The lowest energy per electron in the attractive Hubbard model on the chain

Spin-½ electrons move on an infinite one-dimensional lattice. The bonds are j–(j+1). Each site has two bonds.

  H = −Σ_bonds t T_ij + Σ_sites U d_i,

with T_ij = Σ_σ (c†_iσ c_jσ + h.c.), n_i = n_i↑ + n_i↓ and d_i = n_i↑ n_i↓. Here t = 1 and U = −4. What is the least x = x_c for which H + xN ≥ 0 at every electron number N? Then −x_c is the infimum of the energy per electron.

Bounds are rounded outwards (lower ones down, upper ones up), and Lanczos's values of Δ up; a tiny safety margin can shift even round values. Percentages come from the printed bounds.

A lower bound on x_c. A pair of energy Δ shows that x_c ≥ −Δ/2. The one-electron band is ε = −2 cos k. Apply c†_i↑ c†_i↓, summed over the cells R with phase exp(ikR) at k = 0, to the empty lattice. Lanczos's recursion from this state has the diagonal elements −4, 0, 0, 0, 0 and squared couplings 8, 4, 4, 4. Two vectors give Δ = −2 − √(4 + 8) ≤ −5.4641, and further ones −5.6272, −5.6519 and −5.6560.
A larger basis has every configuration, up to translation, that H reaches in a few steps from a pair within one site. With 25 of them, the lowest Δ is about −5.657 at k = 0, −5.561 at π/6, −5.292 at π/3, −4.899 at π/2, −4.472 at 2π/3, −4.132 at 5π/6 and −4.000 at π. At k = 0 the proved bounds are:
steps | configurations | x_c is at least
1 | 3 | 2.7320
2 | 5 | 2.8136
3 | 7 | 2.8259
4 | 9 | 2.8280
6 | 13 | 2.8284
Going on to 25 configurations adds nothing at this precision.
One electron at k = 0 has energy at most −2.0000, so x_c ≥ 2, which is no better.

An upper bound. Spread the terms of one cell of H + xN over equivalent places in a cluster operator h. The whole is then a positive sum of symmetric copies of h, so if the empty state is lowest in each, it is an exact ground state. The table has the least x for which this was proved, with each type of term's total shared equally and with the shares optimized.
row | sites | bonds | equal weights | optimized | excess over 2.8284 | seconds
(a) | 0 1 | 1 | 3.237 | 3.237 | 14% | <0.1
(b) | 0 1 2 | 2 | 3.190 | 3.001 | 6.1% | <0.1
(c) | 0 1 2 3 | 3 | 3.134 | 2.904 | 2.7% | <0.1
(d) | 0 1 2 3 4 | 4 | 3.088 | 2.862 | 1.2% | <0.1
(e) | 0 1 2 3 4 5 | 5 | 3.051 | 2.844 | 0.55% | 0.2
(f) | 0 1 2 3 4 5 6 | 6 | 3.023 | 2.836 | 0.27% | 0.7

Row (a), with sites numbered from 1 as listed, has bonds 12. At x = 3.24, take
  h = −T_12 − 4(d_1 + d_2)/2 + 3.24(n_1 + n_2)/2.
With 1, 2, … electrons the lowest levels are all positive: about 0.62, 0.004, 1.86, 2.48. So x_c ≤ 3.24. The table's 3.237 has a separate certificate, not shown, with less rounded coefficients.

Row (b) has bonds 12 23. At x = 3.01, take
  h = −(T_12 + T_23)/2 − (d_1 + d_3)/2 − 3 d_2 + 1.007(n_1 + n_3)/2 + 2.003 n_2.
The levels are all positive: about 0.22, 0.007, 0.38, 0.45, 1.65, 2.02. So x_c ≤ 3.01. The table's 3.001 has a separate certificate.

Row (c) has bonds 12 23 34. At x = 2.91, take
  h = −0.5(T_12 + T_34)/2 − 0.5 T_23 − 0.237(d_1 + d_4)/2 − 3.763(d_2 + d_3)/2 + 0.348(n_1 + n_4)/2 + 2.562(n_2 + n_3)/2.
The levels are all positive: about 0.08, 0.003, 0.11, 0.13, 0.46, 0.60, 1.58, 1.82. So x_c ≤ 2.91. The table's 2.904 has a separate certificate.

Row (d) has bonds 12 23 34 45. At x = 2.87, take
  h = −0.278(T_12 + T_45)/2 − 0.722(T_23 + T_34)/2 − 0.032(d_1 + d_5)/2 − 2.2(d_2 + d_4)/2 − 1.768 d_3 + 0.14(n_1 + n_5)/2 + 1.534(n_2 + n_4)/2 + 1.196 n_3.
The levels are all positive: about 0.03, 0.003, 0.04, 0.06, 0.17, 0.24, 0.59, 0.71, 1.56, 1.74. So x_c ≤ 2.87. The table's 2.862 has a separate certificate.

Row (f) is best, and equal weights reach only 3.023. Result: 2.8284 ≤ x_c ≤ 2.836. So no larger complex can lie more than 0.0076 per electron below the best of the trial states. The upper bound comes from row (f), by a separate certificate that is not shown.